Casimir bounds for Mn₁₂ as a ring of 12 with second-neighbour bonds

All 12 sites are Mn³⁺ (s = 2). H = Σ J Sᵢ·Sⱼ over 24 bonds (model values, cm⁻¹):
J = 10 on 1–3, 1–11, 2–4, 2–12, 3–5, 4–6, 5–7, 6–8, 7–9, 8–10, 9–11, 10–12
J = −8 on 1–2, 1–12, 2–3, 3–4, 4–5, 5–6, 6–7, 7–8, 8–9, 9–10, 10–11, 11–12
Bound E₀, the lowest of its 2.4×10⁸ energies, by splitting H into solvable pieces.

Bounds are rounded outwards (lower ones down, upper ones up). Gaps, the slack and its shares come from the printed numbers.

If H is a sum of pieces, E₀ is at least the sum of their lowest eigenvalues. S(A) sums the spins on the sites A, so S(A)² = Σ s(s+1) + 2Σ Sᵢ·Sⱼ. Two such spins of sizes a and b, coupled to c (written a ⊗ b → c), have S(A)·S(B) = [c(c+1) − a(a+1) − b(b+1)]/2. Images are under the 24 symmetries generated by (2 12)(3 11)(4 10)(5 9)(6 8) and (1 2 3 4 5 6 7 8 9 10 11 12).

Minimizing each bond, E₀ ≥ −12×8×2×2 − 12×10×2×(2 + 1) = −1104. That would need S₁·S(3,11) = −2×6 = −12, below its minimum −10.

A star is a site with some of its neighbours. A linear program shares the couplings among stars:
  5 S₁·S(3,11) ≥ −5×2×(4 + 1) = −50 [12 images]
  −8 S₁·S₂ ≥ −8×2×2 = −32 [12 images]
Pairs in several pieces get their full J: 2×5 = 10 on 1–3 (and pairs equivalent by symmetry). So E₀ ≥ −12×50 − 12×32 = −984. Triangles such as S(1,2,3)² gain nothing. Bicliques such as S(1,2)·S(3,12) gain nothing.

S(A)², S(B)² and S(A)·S(B) commute, so mixed pieces are solvable too, bonded or not:
  −(4/13) S(1,3)·S(2,4,6,8) + (6/65) S(1,3)² + (2/13) S(2,4,6,8)² is least at 4 ⊗ 4 → 8: −(4/13)×16 + (6/65)×20 + (2/13)×20 = 0 [24 images]
  (6/13) S(1,3,5,7,9,11)² ≥ 0; likewise S(2,4,6,8,10,12)²
  −(14/13) S(1,3,6)·S(2,5,7) + (6/13) S(1,3,6)² + (6/13) S(2,5,7)² is least at 6 ⊗ 6 → 12: −(14/13)×36 + (6/13)×42 + (6/13)×42 = 0 [12 images]
  −(8/13) S(1,3)·S(2,4) + (16/65) S(1,3)² + (16/65) S(2,4)² is least at 4 ⊗ 4 → 8: −(8/13)×16 + (16/65)×20 + (16/65)×20 = 0 [12 images]
  (166/65) S₁·S(3,11) + (7/13) S(3,11)² is least at 2 ⊗ 4 → 2: (166/65)×(−10) + (7/13)×20 = −192/13 [12 images]
Pairs in several pieces get their full J: −6×4/13 − 3×8/13 − 4×14/13 = −8 on 1–2; 2×166/65 + 3×12/13 + 2×32/65 + 6×4/13 + 2×12/65 − 14/13 = 10 on 1–3; 2×12/13 − 4×4/13 − 8/13 = 0 on 1–4; 14/13 + 12/13 + 4×4/13 − 3×14/13 = 0 on 1–5; 2×12/13 − 6×4/13 = 0 on 1–6; 12/13 + 4×4/13 − 2×14/13 = 0 on 1–7 (and pairs equivalent by symmetry). Subtract the squares' s(s+1) terms, (5376/65)×6 = 32256/65. So E₀ ≥ −12×192/13 − 32256/65 = −43776/65.

Any state's mean energy bounds E₀ from above. A collinear state with 2, 3, 6, 7, 10, 11 down frustrates 1–2, 3–4, 5–6, 7–8, 9–10, 11–12 and gives −12×40 − 6×32 + 6×32 = −480. In a coupled state Sᵢ acts as gᵢS(A) (projection theorem), with g = 1 at first. Joining A to B adds the energy K times the product S(A)·S(B), where K = Σ J gᵢgⱼ over the bonds between them:
  Align S(1,5) to 4: g = 1/2.
  Align S(4,12) to 4: g = 1/2.
  Align S(6,10) to 4: g = 1/2.
  Align S(7,11) to 4: g = 1/2.
  S(7,11) with S₉, 4 ⊗ 2 → 2: product (6 − 20 − 6)/2 = −10, K = 2×10×(1/2) = 10, energy −100; g scales by (20 − 10)/6 = 5/3 and −2/3.
  S₃ with S(7,9,11), 2 ⊗ 2 → 4: product (20 − 6 − 6)/2 = 4, K = 0, energy 0; g scales by 1/2 and 1/2.
  S₂ with S(4,12), 2 ⊗ 4 → 2: product (6 − 6 − 20)/2 = −10, K = 2×10×(1/2) = 10, energy −100; g scales by (6 − 10)/6 = −2/3 and 5/3.
  S(2,4,12) with S₈, 2 ⊗ 2 → 4: product (20 − 6 − 6)/2 = 4, K = 0, energy 0; g scales by 1/2 and 1/2.
  S(2,4,8,12) with S(6,10), 4 ⊗ 4 → 0: product (0 − 20 − 20)/2 = −20, K = 2×10×(5/12)×(1/2) + 2×10×(1/2)×(1/2) = 55/6, energy −550/3.
  S(1,5) with S(3,7,9,11), 4 ⊗ 4 → 0: product (0 − 20 − 20)/2 = −20, K = 2×10×(1/2)×(1/2) + 2×10×(5/12)×(1/2) = 55/6, energy −550/3.
So E₀ ≤ −2×100 − 2×550/3 = −1700/3, with S = 0.

method | certified E₀ | relative gap to −590.77
24 bonds | ≥ −1104.00 | 87%
+ 132 stars | ≥ −984.00 | 67%
+ 12 triangles | ≥ −984.00 | 67%
+ 12 bicliques | ≥ −984.00 | 67%
62 pieces as above | ≥ −673.48 | 14%
SDP, ⟨O†O⟩ ≥ 0 for O linear in the spins (6 moments, <0.1 s) | ≥ −720.01 | 22%
SDP, O quadratic (126 moments, 0.2 s) | ≥ −598.04 | 1.2%
collinear | ≤ −480.00 | 19%
coupled | ≤ −566.66 | 4.1%
matrix-product state (80 multiplets kept, S = 0, 5 s) | ≤ −590.77 | 0

Uncertified ⟨Sᵢ·Sⱼ⟩, averaged over images, in the matrix-product state (coupled state in brackets): 0.17 (0.00) on 1–2, −4.79 (−4.72) on 1–3. The last split's slack, −590.77 + 673.48 = 82.71, divides among its pieces by how far their means in that state (from unrounded correlations) exceed their minima:
piece | mean | minimum | share with images
−(14/13) S(1,3,6)·S(2,5,7) + (6/13) S(1,3,6)² + (6/13) S(2,5,7)² | 4.17 | 0 | 61%
−(4/13) S(1,3)·S(2,4,6,8) + (6/65) S(1,3)² + (2/13) S(2,4,6,8)² | 0.53 | 0 | 15%
−(8/13) S(1,3)·S(2,4) + (16/65) S(1,3)² + (16/65) S(2,4)² | 1.06 | 0 | 15%
(166/65) S₁·S(3,11) + (7/13) S(3,11)² | −14.19 | −192/13 | 8%
(6/13) S(1,3,5,7,9,11)² | 0.09 | 0 | <0.5%
Rounding makes the shares total 99%.